Fm²⁴⁺ with a weaker or stronger exclusion principle

The fermium ion Fm²⁴⁺ has 76 electrons and a fixed nucleus, with H = Σᵢ(−½∇ᵢ² − 100/rᵢ) + W (continuum, nonrelativistic, atomic units), where W sums 1/rᵢⱼ over 2850 pairs. Suppose that the electrons were fermions with g spin states: g = 2 is the real case, and g = 76 has the same lowest energy as bosons. Bound the lowest energy E(g) for g = 1, 2, 4, 8, 12 and 76.

Bounds on energies and on their ratios are rounded outwards (lower ones down, upper ones up). Gaps and percentages come from the printed numbers.

Without W, shell n holds gn² particles at −5000/n²:

g | shell populations | Σ 1/(2n²) | E(g) ≥
1 | 1, 4, 9, 16, 25, 21 | 67/24 | −27917
2 | 2, 8, 18, 32, 16 | 108/25 | −43200
4 | 4, 16, 36, 20 | 53/8 | −66250
8 | 8, 32, 36 | 10 | −100000
12 | 12, 48, 16 | 116/9 | −128889
76 | 76 | 38 | −380000

Smearing the 76 electrons to Gaussians of width s lowers their repulsion, and their difference from a screening charge (charges q shaped like exp(−r²/a²)) has a positive Coulomb energy. Dropping that square gives Onsager's inequality W ≥ Σᵢu(rᵢ) − D, with u(r) = maxₛ[Σq erf(r/√(a² + s²))/r − 1/(√(2π)s)] and D = ΣΣqq′/√(π(a² + a′²)). That leaves independent electrons, whose lowest levels we add up. This holds for every g, with g(2l + 1) places in each level of −½∇² − 100/r + u.

For g = 1, (q, a) = (2.9, 0.029), (10.8, 0.098), (27.6, 0.27), (34.5, 0.69) gives D ≤ 6470.45 and, per electron, the lower bounds 1s −4640.54, 2s −940.14, 2p³ −929.35, 3s −306.33, 3p³ −299.72, 3d⁵ −286.76, 4s −117.55, 4p³ −113.66, 4d⁵ −106.07, 4f⁷ −95.14, 5s −50.27, 5p³ −48.09, 5d⁵ −43.85, 5f⁷ −37.78, 5g⁹ −30.10, 6s −24.71, 6p³ −23.57, 6d⁵ −21.38, 6f⁷ −18.34, 6g⁵ −14.76, so E(1) ≥ −14016.53 − 6470.45 ≥ −20487. Hartree–Fock for 1s 2s 2p³ 3s 3p³ 3d⁵ 4s 4p³ 4d⁵ 4f⁷ 5s 5p³ 5d⁵ 5f⁷ 5g⁹ 6s 6p³ 6d⁵ 6f⁷ 6g⁵ gives E(1) ≤ −20272.

For g = 2, (q, a) = (3.2, 0.019), (13, 0.069), (32.1, 0.2), (27.6, 0.49) gives D ≤ 10236.49 (the unrounded sum of self-energies near 215, 977, 2055, 620 and cross terms near 656, 577, 203, 2226, 818, 1889) and, per electron, the lower bounds 1s² −4445.37, 2s² −809.06, 2p⁶ −787.81, 3s² −228.53, 3p⁶ −217.48, 3d¹⁰ −196.27, 4s² −77.50, 4p⁶ −72.12, 4d¹⁰ −61.91, 4f¹⁴ −47.62, 5s² −33.17, 5p⁶ −30.81, 5d⁸ −26.48, so E(2) ≥ −21296.90 − 10236.49 ≥ −31534. Hartree–Fock for [Xe] 4f¹⁴ 5d⁸ gives E(2) ≤ −31076.

For g = 4, (q, a) = (3.1, 0.012), (11.5, 0.041), (34.2, 0.12), (27.3, 0.34) gives D ≤ 16039.62 and, per electron, the lower bounds 1s⁴ −4163.43, 2s⁴ −649.73, 2p¹² −611.70, 3s⁴ −156.05, 3p¹² −140.15, 3d²⁰ −110.38, 4s⁴ −52.49, 4p¹² −46.76, 4d⁴ −36.76, so E(4) ≥ −32024.76 − 16039.62 ≥ −48065. Hartree–Fock for 1s⁴ 2s⁴ 2p¹² 3s⁴ 3p¹² 3d²⁰ 4s⁴ 4p¹² 4d⁴ gives E(4) ≤ −47205.

For g = 8, (q, a) = (3.2, 0.0086), (5.1, 0.019), (27, 0.051), (40.4, 0.18) gives D ≤ 24637.01 and, per electron, the lower bounds 1s⁸ −3778.76, 2s⁸ −488.26, 2p²⁴ −426.82, 3s⁸ −105.45, 3p²⁴ −87.64, 3d⁴ −58.92, so E(8) ≥ −47562.48 − 24637.01 ≥ −72200. Hartree–Fock for 1s⁸ 2s⁸ 2p²⁴ 3s⁸ 3p²⁴ 3d⁴ gives E(8) ≤ −70694.

For g = 12, (q, a) = (4.7, 0.0083), (7.7, 0.019), (41.7, 0.059), (21.4, 0.19) gives D ≤ 33184.53 and, per electron, the lower bounds 1s¹² −3476.96, 2s¹² −371.82, 2p³⁶ −297.25, 3s¹² −85.61, 3p⁴ −68.67, so E(12) ≥ −58188.36 − 33184.53 ≥ −91373. Hartree–Fock for 1s¹² 2s¹² 2p³⁶ 3s¹² 3p⁴ gives E(12) ≤ −89259.

For g = 76, (q, a) = (3.2, 0.005), (20.7, 0.01), (38.3, 0.019), (13.7, 0.035) gives D ≤ 131297.56 (the unrounded sum of self-energies near 817, 17094, 30800, 2139 and cross terms near 6685, 7039, 1399, 41665, 8791, 14867) and, per electron, the lower bounds 1s⁷⁶ −1357.73, so E(76) ≥ −103187.48 − 131297.56 ≥ −234486. Hartree–Fock for 1s⁷⁶ gives E(76) ≤ −225855. By hand, 76 copies of exp(−ζr) with ζ = 100 − 5 × 75/16 = 76.5625 give −76ζ²/2 ≤ −222749.

Each gap, split by evaluating the steps in the determinant, against its exchange and self-interaction energy X (uncertified):

g | gap | gap/upper bound's size | smearing loss | dropped square | the rest | X | gap/X
1 | 215 | 1.1% | 79 | 134 | 2 | 374 | 0.57
2 | 458 | 1.5% | 199 | 255 | 4 | 472 | 0.97
4 | 860 | 1.8% | 383 | 471 | 6 | 595 | 1.4
8 | 1506 | 2.1% | 657 | 838 | 11 | 746 | 2.0
12 | 2114 | 2.4% | 903 | 1196 | 15 | 873 | 2.4
76 | 8631 | 3.8% | 3321 | 5245 | 65 | 1730 | 5.0

Thomas–Fermi theory would make E proportional to g^(2/3), which ratios of the bounds can test.

g | (g/2)^(2/3) | E(g)/E(2), certified | that scaling is
1 | 0.630 | 0.642 to 0.660 | too small
4 | 1.587 | 1.496 to 1.547 | too large
8 | 2.520 | 2.241 to 2.324 | too large
12 | 3.302 | 2.830 to 2.941 | too large
76 | 11.303 | 7.162 to 7.546 | too large

So the exclusion principle costs Fm²⁴⁺ between 194321 and 203410 hartree.